Density-matrix bounds for chlorosilylene (HSiCl) as Cl–Si–H bends, (10e, 8o)

The model geometry is Cs, with these bond lengths in Å: Si–Cl 2.09; Si–H 1.54. Angle: H–Si–Cl 95°. From there the angle Cl–Si–H is set to θ = 90°, 105°, 120°, 135°, 150°, 165° and 180°. At each point H is the Coulomb Hamiltonian of 10 electrons in the 8 natural orbitals of a ¹A′ CASSCF/def2-SVP solution, with 11 inner orbitals (9 a′, 2 a″) kept full. This finite model is defined by its integrals in double precision, and its lower bounds say nothing about the continuum.

Orbitals at 90° (Cs labels; main atomic weights):
1 (a′): Cl 3p
2 (a″): Cl 3pπ
3 (a′): σ(Si–Cl); Cl 3p 61%, Si 3s 19%
4 (a′): σ(Si–H); H 1s 46%, Si 3p 28%
5 (a′): on Si; Si 3s 56%, Si 3p 39%
6 (a″): Si 3pπ
7 (a′): σ*(Si–H); Si 3p 43%, H 1s 42%
8 (a′): σ*(Si–Cl); Si 3p 49%, Cl 3p 20%, non-valence 20%

E(θ) is H's lowest singlet eigenvalue, in millihartree (mEh) from −748.765 hartree. The correlation energy will mean its depth below the restricted Hartree–Fock solution of H that is reached from Φ, the closed-shell determinant of these orbitals with most weight in that state. How do the lower bounds hold up along this path, and do MP2 or coupled cluster fall below them?

Energy bounds are rounded outwards (lower ones down, upper ones up), and MP2, CCSD and CCSD(T) energies towards E. The bounds' gaps, and the percentages that follow, come from the printed numbers.

⟨H⟩ is linear in the one- and two-electron density matrices (the moments), so its minimum under conditions that every state obeys is a lower bound, here certified in interval arithmetic. The minimizing moments are called the optimum. With annihilators a, occupations n = a†a and their total N, ⟨B†B⟩ ≥ 0 for any linear combination B of monomials aa (D), a†a† (Q) or a†a (G). For aaa (T1) or a†aa (T2), the three-electron terms cancel in ⟨B†B + BB†⟩ ≥ 0. The moments are spin-invariant, and obey the sum rules ⟨X(N − 10)⟩ = ⟨XS_z⟩ = 0 for X = 1 or a†a.

Full CI gives the trial state Ψ (¹A′), which is numerically exact, so the gaps below are the lower bounds' own slack.
θ | natural occupations | weight of Φ | correlation energy | E ≤
90° | 2.00 1.99 1.98 1.98 1.92 0.08 0.02 0.02 | 0.94 | 49.0 | −48.767
105° | 2.00 1.99 1.98 1.98 1.91 0.09 0.03 0.02 | 0.94 | 50.3 | −48.982
120° | 2.00 1.99 1.98 1.98 1.90 0.10 0.03 0.02 | 0.93 | 52.8 | −36.343
135° | 2.00 1.99 1.98 1.97 1.88 0.12 0.03 0.02 | 0.92 | 56.4 | −13.254
150° | 2.00 1.99 1.98 1.97 1.84 0.16 0.04 0.02 | 0.89 | 61.5 | 18.416
165° | 2.00 1.99 1.98 1.97 1.73 0.27 0.05 0.02 | 0.84 | 69.1 | 56.352
180° | 2.00 1.99 1.99 1.99 1.46 0.28 0.28 0.02 | 0.71 | 77.9 | 80.095

Lower bounds, with each gap as a share of the correlation energy:
θ | DQ | DQG | DQG+T1 | DQG+T1+T2
90° | −118.4 (142%) | −52.78 (8.2%) | −50.397 (3.3%) | −48.831 (0.13%)
105° | −123.4 (148%) | −53.28 (8.5%) | −50.928 (3.9%) | −49.058 (0.15%)
120° | −114.9 (149%) | −40.90 (8.6%) | −38.50 (4.1%) | −36.435 (0.17%)
135° | −95.6 (146%) | −18.16 (8.7%) | −15.61 (4.2%) | −13.368 (0.20%)
150° | −69.1 (142%) | 12.89 (9.0%) | 15.73 (4.4%) | 18.265 (0.25%)
165° | −42.3 (143%) | 49.38 (10%) | 52.88 (5.0%) | 56.120 (0.34%)
180° | −37.6 (151%) | 68.31 (15%) | 73.01 (9.1%) | 79.734 (0.46%)
mean seconds | 0.2 | 0.3 | 0.6 | 4.9

Next is the DQG optimum, uncertified. An eigenvalue is the least value of a condition's mean square over B with coefficients of norm 1 (– if above −10⁻⁵).
θ | DQG gap | largest difference from Ψ's occupations | T1 eigenvalue | T2 eigenvalue | gap closed by T1
90° | 4.013 | 0.011 | −0.0054 | −0.0063 | 59%
105° | 4.298 | 0.012 | −0.0051 | −0.0069 | 55%
120° | 4.557 | 0.012 | −0.0046 | −0.0078 | 53%
135° | 4.906 | 0.012 | −0.0043 | −0.0085 | 52%
150° | 5.526 | 0.014 | −0.0048 | −0.0097 | 51%
165° | 6.972 | 0.026 | −0.0072 | −0.012 | 50%
180° | 11.785 | 0.058 | −0.011 | −0.017 | 40%

At 90°, Ψ has the leading weights |22222000⟩ 0.940, |22220200⟩ 0.034, |22202020⟩ 0.0064 (digits are occupations of that point's natural orbitals, in order). The DQG optimum violates T2, for example on orbitals 3 [σ(Si–Cl)] and 5 [on Si]. Take B₁ = a†₃↓a₅↑a₃↑ and B₂ = a†₅↓a₅↑a₃↑ (braces are anticommutators).
rounded mean of | Ψ | DQG
{B₁†, B₁} = n₃↑(1−n₃↓)n₅↑ + (1−n₃↑)n₃↓(1−n₅↑) = n₃↓ − n₃↑n₃↓ + n₃↑n₅↑ − n₃↓n₅↑ | 0.0031 | 0.0022
{B₂†, B₂} = n₃↑n₅↑(1−n₅↓) + (1−n₃↑)(1−n₅↑)n₅↓ | 0.0016 | 0.0020
{B₁†, B₂} = −[n₃↑n₅↑ − (1−n₃↑)(1−n₅↑)]a†₅↓a₃↓ = (1 − n₃↑ − n₅↑)a†₅↓a₃↓ | −0.0018 | −0.0031
In the last column the cross term's size exceeds the Cauchy–Schwarz limit √(0.0022×0.0020) = 0.0021. For B = B₁ + B₂, ⟨B†B + BB†⟩ = 0.0022 + 0.0020 − 2×0.0031 = −0.0020, against 0.0011 in Ψ. Alone, this 2×2 block gives E ≥ −52.72, closing 1.5% of the gap.

That optimum also violates T1, for example on orbitals 3 [σ(Si–Cl)], 4 [σ(Si–H)], 5 [on Si] and 7 [σ*(Si–H)]. Take B₁ = a₇↑a₅↑a₄↑ and B₂ = a₇↑a₄↑a₃↑.
rounded mean of | Ψ | DQG
{B₁†, B₁} = n₄↑n₅↑n₇↑ + (1−n₄↑)(1−n₅↑)(1−n₇↑) = 1 − n₄↑ − n₅↑ − n₇↑ + n₄↑n₅↑ + n₄↑n₇↑ + n₅↑n₇↑ | 0.0018 | 0.0014
{B₂†, B₂} = n₃↑n₄↑n₇↑ + (1−n₃↑)(1−n₄↑)(1−n₇↑) | 0.0021 | 0.0011
{B₁†, B₂} = −[n₄↑n₇↑ − (1−n₄↑)(1−n₇↑)]a†₅↑a₃↑ = (1 − n₄↑ − n₇↑)a†₅↑a₃↑ | −0.0013 | −0.0024
In the last column the cross term's size exceeds the Cauchy–Schwarz limit √(0.0014×0.0011) = 0.0012. For B = B₁ + B₂, ⟨B†B + BB†⟩ = 0.0014 + 0.0011 − 2×0.0024 = −0.0023, against 0.0013 in Ψ. Alone, this 2×2 block gives E ≥ −52.73, closing 1.2% of the gap.

At 180°, where the DQG gap is largest in mEh, Ψ has the leading weights |22222000⟩ 0.714, |22220200⟩ 0.132, |22220020⟩ 0.132. The DQG optimum violates T2, for example on orbitals 4 [σ(Si–H)], 5 [σ*(Si–Cl, Si–H)] and 6 [Si 3pπ]. Take B₁ = a†₆↑a₅↑a₄↑, B₂ = a†₅↓a₆↓a₄↑ and B₃ = a†₄↓a₆↓a₄↑.
rounded mean of | Ψ | DQG
{B₁†, B₁} = n₄↑n₅↑(1−n₆↑) + (1−n₄↑)(1−n₅↑)n₆↑ = n₆↑ + n₄↑n₅↑ − n₄↑n₆↑ − n₅↑n₆↑ | 0.7207 | 0.6883
{B₂†, B₂} = n₄↑(1−n₅↓)n₆↓ + (1−n₄↑)n₅↓(1−n₆↓) | 0.1373 | 0.1472
{B₃†, B₃} = n₄↑(1−n₄↓)n₆↓ + (1−n₄↑)n₄↓(1−n₆↓) | 0.0015 | 0.0013
{B₁†, B₂} = [n₄↑ + (1−n₄↑)]a†₅↑a†₅↓a₆↓a₆↑ = a†₅↑a†₅↓a₆↓a₆↑ | −0.3098 | −0.3059
{B₁†, B₃} = −[n₄↑ + (1−n₄↑)]a†₄↓a†₅↑a₆↓a₆↑ = −a†₄↓a†₅↑a₆↓a₆↑ | 0.0033 | 0.0154
{B₂†, B₃} = −[n₄↑n₆↓ − (1−n₄↑)(1−n₆↓)]a†₄↓a₅↓ = (1 − n₄↑ − n₆↓)a†₄↓a₅↓ | −0.0026 | 0.0012
For B = B₁ + 2B₂ − 3B₃, the last column gives ⟨B†B + BB†⟩ = 0.6883 + 4×0.1472 + 9×0.0013 − 4×0.3059 − 6×0.0154 − 12×0.0012 = −0.0416, against 0.0556 in Ψ. Alone, this 3×3 block gives E ≥ 68.38, closing 0.6% of the gap.

That optimum also violates T1, for example on orbitals 4 [σ(Si–H)], 5 [σ*(Si–Cl, Si–H)] and 6, 7 [Si 3pπ]. Take B₁ = a₇↑a₆↑a₅↓ and B₂ = a₇↑a₆↑a₄↓.
rounded mean of | Ψ | DQG
{B₁†, B₁} = n₅↓n₆↑n₇↑ + (1−n₅↓)(1−n₆↑)(1−n₇↑) = 1 − n₅↓ − n₆↑ − n₇↑ + n₅↓n₆↑ + n₅↓n₇↑ + n₆↑n₇↑ | 0.0040 | 0.0182
{B₂†, B₂} = n₄↓n₆↑n₇↑ + (1−n₄↓)(1−n₆↑)(1−n₇↑) | 0.0060 | 0.0031
{B₁†, B₂} = [n₆↑n₇↑ − (1−n₆↑)(1−n₇↑)]a†₅↓a₄↓ = −(1 − n₆↑ − n₇↑)a†₅↓a₄↓ | 0.0022 | 0.0108
In the last column the cross term's size exceeds the Cauchy–Schwarz limit √(0.0182×0.0031) = 0.0075. For B = B₁ − 2B₂, ⟨B†B + BB†⟩ = 0.0182 + 4×0.0031 − 4×0.0108 = −0.0126, against 0.0192 in Ψ. Alone, this 2×2 block gives E ≥ 68.37, closing 0.5% of the gap.

MP2, CCSD (iterated from the CISD amplitudes) and CCSD(T) are floating-point values for the same H, on the restricted Hartree–Fock solution that Φ relaxes to.
θ | HOMO–LUMO gap (hartree) | MP2 | CCSD | CCSD(T)
90° | 0.45 | −30.4 | −48.22 | −48.623
105° | 0.44 | −30.0 | −48.38 | −48.837
120° | 0.42 | −15.9 | −35.66 | −36.182
135° | 0.39 | 9.4 | −12.45 | −13.062
150° | 0.36 | 44.5 | 19.47 | 18.67
165° | 0.31 | 88.2 | 58.24 | 56.85
180° | 0.26 | 121.7 | 84.4 | 80.95
All the values shown lie above the upper bounds, and so above E.

One point's lower bound and another's upper bound enclose E(180°) − E(105°), which the trial energies put at 129.077.
conditions | at least | at most | width over that
DQG | 68.31 − (−48.982) = 117.292 | 80.095 − (−53.28) = 133.375 | 12%
DQG+T1 | 73.01 − (−48.982) = 121.992 | 80.095 − (−50.928) = 131.023 | 7.0%
DQG+T1+T2 | 79.734 − (−48.982) = 128.716 | 80.095 − (−49.058) = 129.153 | 0.34%
DQG+T1+T2 proves that 105° is the lowest of these points in this orbital space, whereas DQG+T1 cannot rule out 90°.